Two-sided bounds for a Dirac particle in a Woods–Saxon well

In the continuum in three dimensions (ħ = c = 1, unit mass), the radial Dirac equations are G′ + κG/r = (1 + E − V)F and F′ − κF/r = (1 − E + V)G, with V = −0.3/(1 + e^(r − 6)). Bound the lowest level above −1 for κ = −1 (1s1/2), κ = −2 (2p3/2) and κ = 1 (2p1/2). Errors are relative to the binding energy 1 − E.

Bounds are rounded outwards (lower ones down, upper ones up). Errors come from the printed numbers.

Eliminating F shows that Q = ∫[(G′ + κG/r)²/(1 + E − V) + (1 − E + V)G²] dr vanishes on an eigenfunction. Its denominator is positive for E > −1, as V ≤ 0. Completing the square with any guess y(r) for −F/G gives Q ≥ ∫(1 + y²)(L − E)G² dr, where L = V + (1 − y² + y′ − 2κy/r)/(1 + y²). So E ≥ inf L. Since Q falls as E rises, any G with Q < 0 at a trial energy under 1 puts a level below it (Talman's minimax). Averages are taken in G². From a simple start, and with coefficients from convex optimization, each step adds the term that does best and can be rounded and proved in interval arithmetic, with near ties going to the shorter formula. A few of the others, picked by rank, are compared with it, using unrounded and uncertified optima. The tables give L at a few radii, the lower bound's error, and the time to round and prove it. Errors are measured from the middle of a validated node count's interval.

Take κ = −1 (1s1/2).
1. With y = 0.14, L = V + (0.9804 + 0.28/r)/1.0196 ≥ 0.762, tightest at r ≈ 3.5.
2. Adding r e^(−0.5r) removes 61% of the error. That gain would be 85% as large with r/(100 + r²) and 30% with r/(25 + r²). With y = 0.33 − 0.28r e^(−0.5r), y′ + 2y/r = 0.66/r + 0.14(r − 6)e^(−0.5r) and L ≥ 0.796, tightest at r ≈ 2.2.
3. Adding e^(−r) removes 42% of the error. That gain would be 94% as large with r e^(−2r) and 45% with r/(1 + r²). With y = 0.328 − 0.287r e^(−0.5r) − 0.3e^(−r), y′ + 2y/r = 0.656/r + 0.1435(r − 6)e^(−0.5r) + 0.3(r − 2)e^(−r)/r and L ≥ 0.805, tightest at r ≈ 1.3, 4.2 and ∞.
4. Adding r/(4 + r²) removes 50% of the error. That gain would be 78% as large with r/(1 + r) and 9.7% with r/√(1 + r²). With y = 0.3 − 0.57r e^(−0.5r) − 0.28e^(−r) + 0.96r/(4 + r²), y′ + 2y/r = 0.6/r + 0.285(r − 6)e^(−0.5r) + 0.28(r − 2)e^(−r)/r + 0.96(12 + r²)/(4 + r²)² and L ≥ 0.8112, tightest at r ≈ 2.2 and 4.5.
A node count gives 0.817421 < E < 0.817422.
step | L(0.8) | L(2.1) | L(3.6) | L(5.3) | L(8) | error | time
1 | 1.006 | 0.798 | 0.763 | 0.813 | 0.960 | 30% | 20 ms
2 | 0.965 | 0.797 | 0.797 | 0.815 | 0.891 | 12% | 90 ms
3 | 0.816 | 0.811 | 0.808 | 0.820 | 0.894 | 6.8% | 0.2 s
4 | 0.8307 | 0.8113 | 0.8138 | 0.8171 | 0.8599 | 3.4% | 0.3 s
G = r e^(−0.38r) has ⟨V⟩ ≈ −0.23475 and ⟨0.38²/(1.836 − V)⟩ ≈ 0.06986, whose sum is below −0.164, so E ≤ 0.836 (10%). G = r e^(−0.0483r²) has ⟨V⟩ ≈ −0.2539188 and ⟨(0.0966r)²/(1.81769 − V)⟩ ≈ 0.0716007, whose sum is below −0.18231, so E ≤ 0.81769 (0.15%). The Schrödinger equation gives about 0.818186, rest mass included, which these bounds exclude even without the node count.

Take κ = −2 (2p3/2).
1. With y = 0.2, L = V + (0.96 + 0.8/r)/1.04 ≥ 0.8482, tightest at r ≈ 4.3.
2. Adding r/(100 + r²) removes 53% of the error. That gain would be 84% as large with r e^(−0.1r). The constant drops out. With y = 6r/(100 + r²), y′ + 4y/r = 6(500 + 3r²)/(100 + r²)² and L ≥ 0.8793, tightest at r ≈ 4.7.
3. Adding r/(25 + r²) removes 37% of the error. That gain would be 73% as large with r e^(−0.2r). With y = 8.2r/(100 + r²) − 1.1r/(25 + r²), y′ + 4y/r = 8.2(500 + 3r²)/(100 + r²)² − 1.1(125 + 3r²)/(25 + r²)² and L ≥ 0.8893, tightest at r ≈ 0 and 4.3.
A node count gives 0.906676 < E < 0.906677.
step | L(2) | L(3.2) | L(4.7) | L(6.5) | L(10) | error | time
1 | 1.0131 | 0.8807 | 0.8510 | 0.9282 | 0.9946 | 63% | 20 ms
2 | 0.9594 | 0.9126 | 0.8793 | 0.9198 | 0.9396 | 29% | 40 ms
3 | 0.8997 | 0.8958 | 0.8907 | 0.9322 | 0.9282 | 19% | 0.2 s
G = r² e^(−0.48r) has ⟨V⟩ ≈ −0.190956 and ⟨0.48²/(1.9186 − V)⟩ ≈ 0.109459, whose sum is below −0.0814, so E ≤ 0.9186 (13%). G = r² e^(−1.15√(r² + 100)) has ⟨V⟩ ≈ −0.2127297 and ⟨(1.15r/√(100 + r²))²/(1.90717 − V)⟩ ≈ 0.1198989, whose sum is below −0.09283, so E ≤ 0.90717 (0.53%).

Take κ = 1 (2p1/2).
1. With y = −1.39/r + 0.2, y′ − 2y/r = 4.17/r² − 0.4/r and L ≥ 0.8467, tightest at r ≈ 4.4.
2. Adding r/(100 + r²) removes 78% of the error. That gain would be 90% as large with r e^(−0.1r). With y = −1.13/r − 0.24 + 10.7r/(100 + r²), y′ − 2y/r = 3.39/r² + 0.48/r − 10.7(100 + 3r²)/(100 + r²)² and L ≥ 0.8893, tightest at r ≈ 1.6 and 5.0.
A node count gives 0.901273 < E < 0.901274.
step | L(1) | L(3) | L(4.6) | L(6.4) | L(10) | error | time
1 | 1.0902 | 0.8931 | 0.8477 | 0.9183 | 0.9889 | 55% | 60 ms
2 | 0.9200 | 0.9087 | 0.8913 | 0.9076 | 0.9062 | 12% | 0.2 s
G = r² e^(−0.48r) has ⟨V⟩ ≈ −0.190956 and ⟨(3/r − 0.48)²/(1.9138 − V)⟩ ≈ 0.104735, whose sum is below −0.0862, so E ≤ 0.9138 (13%). G = r² e^(−1.14√(r² + 100)) has ⟨V⟩ ≈ −0.2116142 and ⟨(3/r − 1.14r/√(100 + r²))²/(1.90178 − V)⟩ ≈ 0.1133865, whose sum is below −0.09822, so E ≤ 0.90178 (0.51%).

Without the node counts, the best bounds above put E(−2) − E(−1) between 0.071 and 0.096, and E(1) − E(−2) between −0.018 and 0.013, which leaves the sign of this spin–orbit splitting open.